Which solvable potential comes closest to a donor with a Gaussian central cell in five dimensions?

In the continuum in five dimensions, H = −½∇² + V(r) in atomic units, with V(r) = −1/r − 8e^(−r²). With n radial nodes, bound the levels (n = 0, ℓ = 1), (n = 1, ℓ = 0), (n = 0, ℓ = 2) and (n = 2, ℓ = 0) by pointwise comparison with solvable potentials. Errors, in brackets, are relative to the binding energy.

Bounds are rounded outwards (lower ones down, upper ones up). Errors and the gap come from the printed numbers.

Let U be V plus the centrifugal term. If U − W ≥ c everywhere, min–max puts each level above c plus W's level, and U − W ≤ c puts it below. Each c is proved in interval arithmetic, for rounded parameters. Only some of the forms tried are listed. On each side the last is the best, leaving aside any that barely improves on a simpler one. Errors are measured from the middle of the node count's interval.

For n = 0, ℓ = 1, U = −1/r − 8e^(−r²) + 3/r², and a validated node count gives −0.05680 < E < −0.05679.
- The Eckart form, W = ½[s(s − 1)α²/sinh²(αr) − bα coth(αr)], has the level ½[−b²/(2n + 2s)² − α²(n + s)²] if b > 2α(n + s)². With α = 0.8, s = 3 and b = 16.3: W = 1.92/sinh²(0.8r) − 6.52 coth(0.8r) and U − W ≥ 6.43699, tightest at r ≈ 0.98 and 6.1. Adding ½[−(16.3/6)² − 2.4²] ≈ −6.57014 gives E ≥ −0.1332 (135%).
- The oscillator form, W = ½[s(s − 1)/r² + b²r²], has the level ½[b(4n + 2s + 1)]. With s = 3 and b = 0.0235: W = 3/r² + 0.000276125r² and U − W ≤ −0.12306, tightest at r ≈ 12. Adding ½[0.0235·7] ≈ 0.08225 gives E ≤ −0.0408 (28%).
- The Coulomb form, W = ½[s(s − 1)/r² − b/r], has the level ½[−b²/(2n + 2s)²]. With s = 3 and b = 2: W = 3/r² − 1/r and U − W ≤ 0, tightest at r = ∞. Adding ½[−(2/6)²] ≈ −0.05556 gives E ≤ −0.0555 (2.3%).
- From above, the search found no gain from moving s away from 3 in the Coulomb and oscillator forms.
The gap is 137%. This is how far the two best curves lie from U:
r | 3.3 | 6.1 | 9.6 | 14 | 20
probability inside r | 2% | 15% | 50% | 85% | 98%
Eckart, below | 0.083 | 8×10⁻⁶ | 0.011 | 0.027 | 0.041
Coulomb, above | 0.0001 | under 10⁻¹² | under 10⁻¹² | under 10⁻¹² | under 10⁻¹²

For n = 1, ℓ = 0, U = −1/r − 8e^(−r²) + 1/r², and a validated node count gives −0.1098 < E < −0.1097.
- The Pöschl–Teller form, W = ½[α²s(s − 1)/sinh²(αr) − α²b(b + 1) sech²(αr)], has the level ½[−α²(b − s − 2n)²] if b > s + 2n. With α = 0.94, s = 1.72 and b = 3.77: W = 0.54712512/sinh²(0.94r) − 7.94484522 sech²(0.94r) and U − W ≥ −0.1715, tightest at r ≈ 4.0. Adding ½[−(0.94·0.05)²] ≈ −0.0011 gives E ≥ −0.173 (58%).
- Coulomb, with s = 2 and b = 2: W = 1/r² − 1/r and U − W ≤ 0, tightest at r = ∞. Adding ½[−(2/6)²] ≈ −0.0556 gives E ≤ −0.055 (50%).

For n = 0, ℓ = 2, U = −1/r − 8e^(−r²) + 6/r², and a validated node count gives −0.03125102 < E < −0.03125101.
- Kratzer, with s = 2.84 and b = 1.1: W = 2.6128/r² − 0.55/r and U − W ≥ −0.01495, tightest at r ≈ 15. Adding ½[−(1.1/5.68)²] ≈ −0.018752 gives E ≥ −0.0338 (8.2%).
- Pöschl–Teller, with α = 0.06, s = 2.61 and b = 4.79: W = 0.00756378/sinh²(0.06r) − 0.04992138 sech²(0.06r) and U − W ≥ −0.023166, tightest at r ≈ 11 and 22. Adding ½[−(0.06·2.18)²] ≈ −0.0085543 gives E ≥ −0.03173 (1.5%).
- Oscillator, with s = 4 and b = 0.0111: W = 6/r² + 0.000061605r² and U − W ≤ −0.07464, tightest at r ≈ 20. Adding ½[0.0111·9] ≈ 0.04995 gives E ≤ −0.0246 (21%).
- Pöschl–Teller, with α = 0.045, s = 4 and b = 9.16: W = 0.01215/sinh²(0.045r) − 0.09422892 sech²(0.045r) and U − W ≤ 0.00002, tightest at r ≈ 18 and ∞. Adding ½[−(0.045·5.16)²] ≈ −0.02696 gives E ≤ −0.0269 (14%).
- Coulomb, with s = 4 and b = 2: W = 6/r² − 1/r and U − W ≤ 0, tightest at r = ∞. Adding ½[−(2/8)²] ≈ −0.03125000 gives E ≤ −0.0312500 (0.0032%).

For n = 2, ℓ = 0, U = −1/r − 8e^(−r²) + 1/r², and a validated node count gives −0.05043 < E < −0.05042.
- Eckart, with α = 0.33, s = 2 and b = 11.3: W = 0.1089/sinh²(0.33r) − 1.8645 coth(0.33r) and U − W ≥ 1.77194, tightest at r ≈ 7.9. Adding ½[−(11.3/8)² − 1.32²] ≈ −1.86878 gives E ≥ −0.0969 (92%).
- Coulomb, with s = 2 and b = 2: W = 1/r² − 1/r and U − W ≤ 0, tightest at r = ∞. Adding ½[−(2/8)²] ≈ −0.03125 gives E ≤ −0.0312 (38%).

By these comparisons, the step from (n = 1, ℓ = 0) up to (n = 0, ℓ = 1) is between −0.08 and 0.12, which leaves their order open.